Ising star of seven spins with a mode that stretches one bond

With Pauli matrices X, Y, Z, and no cut-off on the quanta, whose energy is the unit,
H = h + a†a + gV(a + a†), g = 1.5,
h = X₁ + X₂ + X₃ + X₄ + X₅ + X₆ + X₇ − 0.25(Z₁Z₂ + Z₁Z₃ + Z₁Z₄ + Z₁Z₅ + Z₁Z₆ + Z₁Z₇),
V = Z₁Z₃.
Enclose the lowest energy E.

Bounds are rounded outwards (lower ones down, upper ones up). Gaps come from the printed numbers.

h has the lowest level −7.095. With |A|² = A†A, dropping |a + gV|² leaves h − 2.25V² ≥ −9.346, where
V² = 1.
The bound ignores the commutators
C = [h, V] = −2i(Y₁Z₃ + Z₁Y₃),
D = [V, C] = −4(X₁ + X₃),
C†C = 8 + 8X₁X₃.

Eigenstates have ⟨[H, Va]⟩ = ⟨(C − V)a − gV²⟩ = 0. Adding cg times this and its adjoint turns the square into |a + g(1 − c)V − gcC|², and leaves h − g²[(1 + c²)V² − c(1 − c)D + c²C†C]. Its lowest level, a lower bound on E for any c, is at least −8.873 at c = 0.03, −8.617 at 0.05, −8.206 at 0.1, −8.602 at 0.15 and −9.769 at 0.2 (near the best of eleven values tried, 70 ms in all). For c = 0.1 the operator is
h − 2.2725V² + 0.2025D − 0.0225C†C = −2.4525 + 0.19(X₁ + X₃) + X₂ + X₄ + X₅ + X₆ + X₇ − 0.25(Z₁Z₂ + Z₁Z₃ + Z₁Z₄ + Z₁Z₅ + Z₁Z₆ + Z₁Z₇) − 0.18X₁X₃.

The adiabatic bound works with the coordinate q = (a + a†)/2 instead. The zero-point energy of an oscillator of frequency κ gives a†a ≥ (1 − κ²)q² − (1 − κ)/2, and what is left can be minimized at each q. The lowest level of h + 3qV is concave in q, so it lies above its chords, and its slope is at most 3 in size. At q = −1.75, −1.5, …, 1.75 it is at least −10.982, −10.28, −9.594, −8.932, −8.31, −7.756, −7.324, −7.096, −7.143, −7.45, −7.931, −8.512, −9.149, −9.821, −10.513. With κ = 0.15 the worst piece is −6.164 + 2.744q + 0.9775q² − 0.425, at q ≈ −1.404, so E ≥ −8.515. A finer and wider grid gives −8.513 at κ = 0.15, and a coherent state at q = −1.375 gives E ≤ −8.043.

Ritz gives −7.542 with 1 quantum, −7.764 with 2, −8.014 with 4 and −8.0968 with 8. From below, E ≥ x if every 128×128 pivot Fₙ = h + n − x − (n + 1)g²VFₙ₊₁⁻¹V is positive, where a completed square shows Fₙ ≥ n/2 for large n. With that and Ritz at 26 quanta, E is in [−8.0978963, −8.0978962] (0.6 s). Relative to the shift from h's level (≈ 1.00) the gaps are 125% (square), 11% (commutator) and 42% (adiabatic).

uncertified means | h | D | C†C
lowest level at c = 0 | −7.10 | 7.78 | 15.68
at c = 0.1 | −6.87 | 6.32 | 15.32
Ritz state, with ⟨a†a⟩ ≈ 1.7 | −6.26 | 3.62 | 15.29

As g varies, with the lower bounds on the left:
g | square | commutator (c) | adiabatic (κ) | E | coherent state
0.375 | −7.236 | −7.150 (0.15) | −7.182 (0.88) | [−7.127, −7.126] | −7.097
0.75 | −7.658 | −7.314 (0.15) | −7.367 (0.6) | [−7.234, −7.233] | −7.116
1.125 | −8.361 | −7.603 (0.15) | −7.751 (0.3) | [−7.482, −7.481] | −7.326
1.5 | −9.346 | −8.206 (0.1) | −8.513 (0.15) | [−8.098, −8.097] | −8.043
2.25 | −12.158 | −10.679 (0.05) | −11.133 (0.05) | [−10.655, −10.654] | −10.645
3 | −16.096 | −14.549 (0.03) | −15.003 (0.05) | [−14.509, −14.508] | −14.505